Casimir inequalities for the spin-½ Heisenberg chain of linked tetrahedra

Each cell n ∈ ℤ has spins aₙ, bₙ, cₙ and dₙ of length ½ (ħ = 1), and

H = Σₙ [2 (aₙ·bₙ + aₙ·cₙ + aₙ·dₙ + bₙ·cₙ + bₙ·dₙ + cₙ·dₙ) + dₙ·aₙ₊₁].

Bound the ground-state energy per cell, e, in exact rationals by adding angular momenta.

Bounds and percentage ranges are rounded outwards (lower ends down, upper ends up). The gap and percentages come from the printed bounds.

Averaged over n, let x = ⟨aₙ·bₙ + aₙ·cₙ + bₙ·dₙ + cₙ·dₙ⟩/4, y = ⟨aₙ·dₙ⟩, z = ⟨bₙ·cₙ⟩ and u = ⟨dₙ·aₙ₊₁⟩, so that e = 8x + 2y + 2z + u. A block here is two groups of spins, with one coupling inside each and one between them. The pairs in a group of total length A add up to [A(A + 1) − Σs(s + 1)]/2, and groups of lengths A ≥ B have a scalar product in [−B(A + 1), AB]. A block's lowest level, averaged over its images under the lattice's symmetries, is a linear inequality on the means, and a linear program combines these.

Single bonds give x ≥ −3/4, y ≥ −3/4, z ≥ −3/4 and u ≥ −3/4, so e ≥ −6 − 3/2 − 3/2 − 3/4 = −39/4 = −9.75.

Blocks of three spins:
- (a₁ + b₁ + d₁)² ≥ 3/4 (spin ½ or more) puts its three pairs' sum at or above (3/4 − 3×3/4)/2, so 2x + y ≥ −3/4 (the last optimum had −9/4).
- (a₁ + b₁ + c₁)² ≥ 3/4 (spin ½ or more) puts its three pairs' sum at or above (3/4 − 3×3/4)/2, so 2x + z ≥ −3/4 (was −9/4).
Then e = 2(2x + y) + 2(2x + z) + u ≥ −3/2 − 3/2 − 3/4 = −15/4 = −3.75. An optimal point is x = −1/4, y = −1/4, z = −1/4, u = −3/4. Such blocks of four, five or six gain nothing in x, y, z and u alone.

Bring in the uncoupled p = ⟨bₙ·aₙ₊₁ + cₙ·aₙ₊₁ + dₙ·bₙ₊₁ + dₙ·cₙ₊₁⟩/4, which must cancel in the end:
- With b₁ + d₁ of length 0 or 1, 2 (b₁ + d₁)·(a₁ + c₁ + a₂) + 5 b₁·d₁ is at least 0 − 15/4 = −15/4 or −5 + 5/4 = −15/4, so 9x + 2y + 2z + 2u + 2p ≥ −15/4.
- With b₁ + c₁ of length 0 or 1, −2 a₂·(b₁ + c₁) + b₁·c₁ is at least 0 − 3/4 = −3/4 or −1 + 1/4 = −3/4, so z − 4p ≥ −3/4.
Then e = (2x + y) + (1/2)(9x + 2y + 2z + 2u + 2p) + (3/4)(2x + z) + (1/4)(z − 4p) ≥ −3/4 − 15/8 − 9/16 − 3/16 = −27/8 = −3.375. An optimal point is x = −1/8, y = −1/2, z = −1/2, u = −3/8, p = 1/16.

Bring in the uncoupled q = ⟨aₙ·aₙ₊₁ + dₙ·dₙ₊₁⟩/2, which must cancel in the end:
- With a₁ + b₁ + c₁ + a₂ of length 0, 1 or 2, 4 d₁·(a₁ + b₁ + c₁ + a₂) + a₁·b₁ + a₁·c₁ + a₁·a₂ + b₁·c₁ + b₁·a₂ + c₁·a₂ is at least 0 − 3/2 = −3/2, −4 − 1/2 = −9/2 or −6 + 3/2 = −9/2, so 10x + 4y + z + 4u + 2p + q ≥ −9/2.
- With a₁ + b₁ + c₁ of length ½ or 3/2, −3 a₂·(a₁ + b₁ + c₁) + a₁·b₁ + a₁·c₁ + b₁·c₁ is at least −3/4 − 3/4 = −3/2 or −9/4 + 3/4 = −3/2, so 2x + z − 6p − 3q ≥ −3/2.
Then e = (2x + y) + (1/4)(10x + 4y + z + 4u + 2p + q) + (5/3)(2x + z) + (1/12)(2x + z − 6p − 3q) ≥ −3/4 − 9/8 − 5/4 − 1/8 = −13/4 = −3.25. An optimal point is x = −5/12, y = 1/12, z = 1/12, u = −1/4, p = 1/12, q = 1/12.

All two-group blocks of up to six among seven consecutive spins (ordered a₁, b₁, c₁, d₁, a₂, …), with 11 unknowns, stay at −13/4. The uncoupled p and q were picked with hindsight, by trying subsets of the means in this program's certificate.

From above, take products of blocks in which two groups at full length are coupled to their least total spin. The projection theorem gives the moments, and a bond between blocks has their product. Periods of 1 and 2 cells were searched.
- Single spins, repeated every cell: point a₁, b₁ up and c₁, d₁ down. Then x = (2×1/4 − 2×1/4)/4 = 0, y = −1/4, z = −1/4 and u = −1/4, so e ≤ −5/4 = −1.25.
- Pairs, repeated every cell: couple a₁ with b₁ to a singlet, so that ⟨a₁·b₁⟩ = −3/4; likewise c₁ with d₁. Then x = (−2×3/4 + 2×0)/4 = −3/8, y = 0, z = 0 and u = 0, so e ≤ −3.
- Up to four spins: nothing lower was found.

Numerically, weighted clusters of 13 spins certify e ≥ −3.0560 (0.5 s for the best cluster tried), and a matrix-product state of bond dimension 32 certifies e ≤ −3.0538 (1 s). The gap between the rational bounds −13/4 and −3 is 0.250, about 8.2% of |e| ≈ 3.0538. By the numerical bounds, the rational lower bound's own error is 77 to 79% of that gap.

The matrix-product state has x = 0.000, y = −0.719, z = −0.750, u = −0.116, p = 0.000 and q = 0.097 (uncertified). Its excess over −13/4 is the sum of each inequality's slack times its multiplier:

inequality | slack | multiplier | product
2x + y ≥ −3/4 | 0.031 | 1 | 0.031
10x + 4y + z + 4u + 2p + q ≥ −9/2 | 0.507 | 1/4 | 0.127
2x + z ≥ −3/4 | 0.000 | 5/3 | 0.000
2x + z − 6p − 3q ≥ −3/2 | 0.459 | 1/12 | 0.038

These products, from the rounded means, add up to 0.196.